Rydberg blockade on a 16-site patch of the triangular lattice, at detuning Δ = 2

16 atoms sit on a triangular grid of spacing 1 (dots are empty):
 1   2   .   .
   3   4   .   .
 5   6   7   8
   9  10  11  12
 .   .  13  14
   .   .  15  16
A radius of 1.3 blockades 31 pairs. No such pair may be doubly excited. In units of half the Rabi frequency, H = −Σ σˣᵢ − Δk on the allowed configurations, where k counts excited atoms and Δ = 2. Bound the lowest energy E₀.

Bounds, including those on Hψ/ψ, ⟨k⟩ and the cliques' levels, are rounded outwards (lower ones down, upper ones up). Widths come from the printed bounds.

Keeping the blockade only inside the cliques {1,2,3}, {4,7}, {5,6,9}, {8,11,12}, {10,13}, {14,15,16} enlarges the space, which can only lower the energy. Each clique is then a superatom whose drive grows as √size, with lowest level −(2 + √(4 + 4×3))/2 = −3 and −(2 + √(4 + 4×2))/2 > −2.733, so E₀ ≥ −4×3 − 2×2.733 = −17.466.

Off-diagonal elements are ≤ 0, so E₀ ≥ min Hψ/ψ for any ψ > 0 (Barta). The N(k) configurations with k excitations leave at most F(k) atoms free to be excited. Take ψ = 1.1ᵏ. Then Hψ/ψ (last column) is lowest for an excited set that leaves the most free:
k | N | such a set | its free atoms | F | −k/1.1 − 2k − 1.1F ≥
0 | 1 | {} | {1…16} | 16 | −17.6
1 | 16 | {1} | {4…16} | 13 | −17.21
2 | 89 | {1,4} | {5,8…16} | 10 | −16.82
3 | 212 | {1,4,5} | {8,10…16} | 8 | −17.53
4 | 220 | {1,4,5,8} | {10,13,14,15,16} | 5 | −17.14
5 | 90 | {1,4,5,8,10} | {14,15,16} | 3 | −17.85
6 | 14 | {1,4,5,8,10,14} | {} | 0 | −17.46
So this ψ gives E₀ ≥ −17.85. From above, ψ = 2ᵏ weights the rows by N×4ᵏ ≈ 1, 64, 1424, 13,568, 56,320, 92,160, 57,344. The unrounded weights give ⟨k⟩ ≥ 4.861, so E₀ ≤ −(2 + 2/2)⟨k⟩ ≤ −14.58.

Now let ψ be any function of k. Barta gives E₀ ≥ −17.5 if every ratio r(k) = ψ(k+1)/ψ(k) has F(k)r(k) ≤ 17.5 − 2k − k/r(k−1). Rounding each down:
  r(0) = 17.5/16 → 1.093
  r(1) = (17.5 − 2 − 1/1.093)/13 → 1.121
  r(2) = (17.5 − 4 − 2/1.121)/10 → 1.171
  r(3) = (17.5 − 6 − 3/1.171)/8 → 1.117
  r(4) = (17.5 − 8 − 4/1.117)/5 → 1.183
  r(5) = (17.5 − 10 − 5/1.183)/3 → 1.091
and finally 17.5 − 12 − 6/1.091 ≈ 0.00046 ≥ 0. This is a tridiagonal eigenproblem with squared off-diagonals (k+1)F(k) = 16, 26, 30, 32, 25, 18. Rayleigh's upper bound replaces F(k) by its mean (k+1)N(k+1)/N(k), giving 16, 2²×89/16 ≈ 22.3, 3²×212/89 ≈ 21.4, 4²×220/212 ≈ 16.6, 5²×90/220 ≈ 10.2, 6²×14/90 ≈ 5.60.

Or each excited atom brings its own factor:
atoms | neighbours | factor | true occupation ≈
1, 16 | 1: {2,3} | 1.27 | 0.73
2, 15 | 2: {1,3,4} | 0.91 | 0.07
5, 12 | 5: {3,6,9} | 1.28 | 0.54
8, 9 | 8: {7,11,12} | 1.28 | 0.25
4, 13 | 4: {2,3,6,7} | 1.28 | 0.56
3, 14 | 3: {1,2,4,5,6} | 0.91 | 0.02
7, 10 | 7: {4,6,8,10,11} | 1.28 | 0.23
6, 11 | 6: {3,4,5,7,9,10} | 0.29 | 0.003
Of the 642 configurations, none is worse than the first of these three:
  {2,6,11,15} excited, none free: −8 − 2/0.91 − 2/0.29 ≥ −17.095
  {1,4,5,8,10,14} excited, none free: −12 − 1/1.27 − 4/1.28 − 1/0.91 ≥ −17.012
  {1,4,5,8,10,15} excited, none free: −12 − 1/1.27 − 4/1.28 − 1/0.91 ≥ −17.012
So E₀ ≥ −17.095, against −17.85 with one factor.

Barta's and Rayleigh's bounds, each optimized separately, with parameters counted after symmetry and widths relative to the 3.5628 that driving provably gains below −12:
  ψ(k), from the two tridiagonal eigenvalues (6 parameters): [−17.4983, −14.6642], 80%
  a factor per excited atom (8 parameters): [−17.0103, −15.4421], 44%
  × a function of k (13 parameters): [−16.7681, −15.4460], 37%
  × a factor per free atom (20 parameters): [−15.9622, −15.5364], 12%
  × pair factors at distance 2 in the blockade graph (35 parameters, 0.1 s): [−15.8103, −15.5454], 7.4%
  eigenvector (all 642 configurations): [−15.5629, −15.5628]

Elsewhere ψ(k) gives [−3.45, −3.23] at Δ = −4, [−9.66, −7.86] at Δ = 0 and [−120.89, −120.27] at Δ = 20. For large Δ the ends approach −6Δ − 18/Δ and −6Δ − 5.60/Δ.